A trapped particle with a non-parabolic dispersion

(a) A particle in three dimensions has the energy K + r², with ħ = 1 and K = p² − 16/(1 + p²) + 6/(1 + p²)², where p is the size of its momentum. Enclose its lowest level with angular momentum ℓ = 1, written E₀.
(b) As in (a), with ℓ = 3.

Bounds are rounded outwards (lower ones down, upper ones up). Gaps and percentages come from the rounded numbers as printed.

(a) In momentum space the trap acts as the kinetic energy and K as the potential. Renaming p as r gives H = −∇² + V. Here V = r² − 16/(1 + r²) + 6/(1 + r²)². Writing ψ = rYf(r), with Y a spherical harmonic, makes f a radial function in 5 dimensions, with ∇²f = f″ + 4f′/r and weight r⁴. Put y = 1/(1 + r²) ∈ (0, 1], so that y′ = −2ry², r² = 1/y − 1 and V = 1/y − 1 − 16y + 6y².

For real W(r), integrating ‖f′ + Wf‖² by parts gives H = A†A + U, with A = d/dr + W and U = V + div W − W², where div W = W′ + 4W/r. As A†A ≥ 0, E₀ ≥ inf U, and a number lies under U if the difference can be written with no negative term.

With W = ary, U = 1/y − 1 + (−a² + 3a − 16)y + (a² + 2a + 6)y², and inf U is largest near a = 3.53. For W = 4ry,
  div W = 12y + 8y² and W² = 16y − 16y²
  U = 1/y − 1 − 20y + 30y²
  y(U + 9/5) = 1 + 4y/5 − 20y² + 30y³ = 30y(y − 2/5)² + 4(y − 1/2)² ≥ 0
so E₀ ≥ −9/5 = −1.8.

With W = r(a + by), U = (1 − a²)/y + a² − 2ab + 5a − 1 + (2ab − b² + 3b − 16)y + (b² + 2b + 6)y², and inf U is largest near a = 1.00 and b = 1.54. For W = r(1 + 3y/2),
  div W = 5 + 9y/2 + 3y² and W² = 1/y + 2 − 3y/4 − 9y²/4
  U = 2 − 43y/4 + 45y²/4
  U + 23/40 = 103/40 − 43y/4 + 45y²/4 = (45/4)(y − 43/90)² + 1/144 ≥ 0
so E₀ ≥ −23/40 > −0.58.

With W = r(a + by + ky²), U = (1 − a²)/y + a² − 2ab + 5a − 1 + (2ab − 2ak − b² + 3b − 16)y + (2ak + b² − 2bk + 2b + k + 6)y² + (2bk − k² + 4k)y³ + k²y⁴, and inf U is largest near a = 1.00, b = 2.01 and k = −1.07. For W = r(1 + 2y − 26y²/25),
  div W = 5 + 6y + 74y²/25 − 104y³/25 and W² = 1/y + 3 − 52y/25 − 152y²/25 + 3276y³/625 − 676y⁴/625
  U = 1 − 198y/25 + 376y²/25 − 5876y³/625 + 676y⁴/625
  U + 17/50 = (y − 5/12)²[(1 − y)(2782/375 − 676y/625) + 23/80] + (1/16)(y − 97/540)² + 5/46656 ≥ 0
so E₀ ≥ −17/50 = −0.34.

Upper bound. The mean energy of any trial state is at least E₀. The state f = y^a has ⟨yⁿ⁺¹⟩/⟨yⁿ⟩ = (4a + 2n − 5)/(2(2a + n)), and kinetic energy 5a(4a − 5)/(2(2a + 1)). So ⟨H⟩ = 5a(4a − 5)/(2(2a + 1)) + 2(2a − 1)/(4a − 7) − 1 − 4(4a − 5)/a + 3(4a − 5)(4a − 3)/(4a(2a + 1)), which has a minimum near a = 2.48, and a = 5/2 gives E₀ ≤ 125/24 + 8/3 − 1 − 8 + 7/4 = 5/8 < 0.63.

A more flexible state does better. Take f = (1 − y)φ with φ = y³, so that f′/φ = r(8y² − 6y). Averaging over the normalized φ², ⟨yⁿ⁺¹⟩/⟨yⁿ⟩ = (2n + 7)/(2(n + 6)), so ⟨1/y⟩ = 2, ⟨y⟩ = 7/12, ⟨y²⟩ = 3/8, ⟨y³⟩ = 33/128 and ⟨y⁴⟩ = 143/768. Then
  norm = ⟨1 − 2y + y²⟩ = 1 − 7/6 + 3/8 = 5/24
  kinetic = ⟨36y − 132y² + 160y³ − 64y⁴⟩ = 21 − 99/2 + 165/4 − 143/12 = 5/6
  potential = ⟨1/y − 3 − 13y + 37y² − 28y³ + 6y⁴⟩ = 2 − 3 − 91/12 + 111/8 − 231/32 + 143/128 = −311/384
and E₀ ≤ (5/6 − 311/384)/(5/24) = 9/80 < 0.12.

So −0.34 ≤ E₀ ≤ 0.12, a gap of 4.7% of the height above the bottom of the well (9.76). Numerically (uncertified) E₀ ≈ −0.245. On the same scale the lower bounds −1.80, −0.58 and −0.34 miss it by 16%, 3.4% and 0.97%, and the upper bounds 0.63 and 0.12 by 9.0% and 3.7%.

(b) Here V = r² − 16/(1 + r²) + 6/(1 + r²)². Writing ψ = r³Yf(r), with Y a spherical harmonic, makes f a radial function in 9 dimensions, with ∇²f = f″ + 8f′/r and weight r⁸.

For real W(r), integrating ‖f′ + Wf‖² by parts gives H = A†A + U, with A = d/dr + W and U = V + div W − W², where div W = W′ + 8W/r.

With W = ary, U = 1/y − 1 + (−a² + 7a − 16)y + (a² + 2a + 6)y², and inf U is largest near a = 5.05. For W = 5ry,
  div W = 35y + 10y² and W² = 25y − 25y²
  U = 1/y − 1 − 6y + 41y²
  y(U − 4) = 1 − 5y − 6y² + 41y³ = (y − 1/4)²(207/16 + 41y) + (25/16)(y − 7/20)² ≥ 0
so E₀ ≥ 4.

With W = r(a + by), U = (1 − a²)/y + a² − 2ab + 9a − 1 + (2ab − b² + 7b − 16)y + (b² + 2b + 6)y², and inf U is largest near a = 1.00 and b = 1.36. For W = r(1 + 4y/3),
  div W = 9 + 28y/3 + 8y²/3 and W² = 1/y + 5/3 − 8y/9 − 16y²/9
  U = 19/3 − 52y/9 + 94y²/9
  U − 83/15 = 4/5 − 52y/9 + 94y²/9 = (94/9)(y − 13/47)² + 2/2115 ≥ 0
so E₀ ≥ 83/15 > 5.53.

With W = r(a + by + ky²), U = (1 − a²)/y + a² − 2ab + 9a − 1 + (2ab − 2ak − b² + 7b − 16)y + (2ak + b² − 2bk + 2b + 5k + 6)y² + (2bk − k² + 4k)y³ + k²y⁴, and inf U is largest near a = 1.00, b = 1.53 and k = −0.792. For W = r(1 + 38y/25 − 19y²/25),
  div W = 9 + 266y/25 − 19y²/25 − 76y³/25 and W² = 1/y + 51/25 − 1406y/625 − 1938y²/625 + 361y³/125 − 361y⁴/625
  U = 149/25 − 1944y/625 + 5213y²/625 − 741y³/125 + 361y⁴/625
  U − 561/100 = (y − 1/4)²[(1 − y)(6327/1250 − 361y/625) + 1569/4000] + (1/32)(y − 1/2)² + 423/320000 + 9y/40000 ≥ 0
so E₀ ≥ 561/100 = 5.61.

Upper bound. The state f = y^a has ⟨yⁿ⁺¹⟩/⟨yⁿ⟩ = (4a + 2n − 9)/(2(2a + n)), and kinetic energy 9a(4a − 9)/(2(2a + 1)). So ⟨H⟩ = 9a(4a − 9)/(2(2a + 1)) + 2(2a − 1)/(4a − 11) − 1 − 4(4a − 9)/a + 3(4a − 9)(4a − 7)/(4a(2a + 1)), which has a minimum near a = 3.37, and a = 7/2 gives E₀ ≤ 315/32 + 4 − 1 − 40/7 + 15/16 = 1807/224 < 8.07.

A more flexible state does better. Take f = (1 − y)φ with φ = y^(7/2), so that f′/φ = r(9y² − 7y). Averaging over the normalized φ², ⟨yⁿ⁺¹⟩/⟨yⁿ⟩ = (2n + 5)/(2(n + 7)), so ⟨1/y⟩ = 4, ⟨y⟩ = 5/14, ⟨y²⟩ = 5/32, ⟨y³⟩ = 5/64 and ⟨y⁴⟩ = 11/256. Then
  norm = ⟨1 − 2y + y²⟩ = 1 − 5/7 + 5/32 = 99/224
  kinetic = ⟨49y − 175y² + 207y³ − 81y⁴⟩ = 35/2 − 875/32 + 1035/64 − 891/256 = 729/256
  potential = ⟨1/y − 3 − 13y + 37y² − 28y³ + 6y⁴⟩ = 4 − 3 − 65/14 + 185/32 − 35/16 + 33/128 = 187/896
and E₀ ≤ (729/256 + 187/896)/(99/224) = 5477/792 < 6.92.

So 5.61 ≤ E₀ ≤ 6.92, a gap of 8.4% of the height above the bottom of the well (15.6). Numerically (uncertified) E₀ ≈ 5.649. On the same scale the lower bounds 4.00, 5.53 and 5.61 miss it by 11%, 0.76% and 0.25%, and the upper bounds 8.07 and 6.92 by 16% and 8.1%.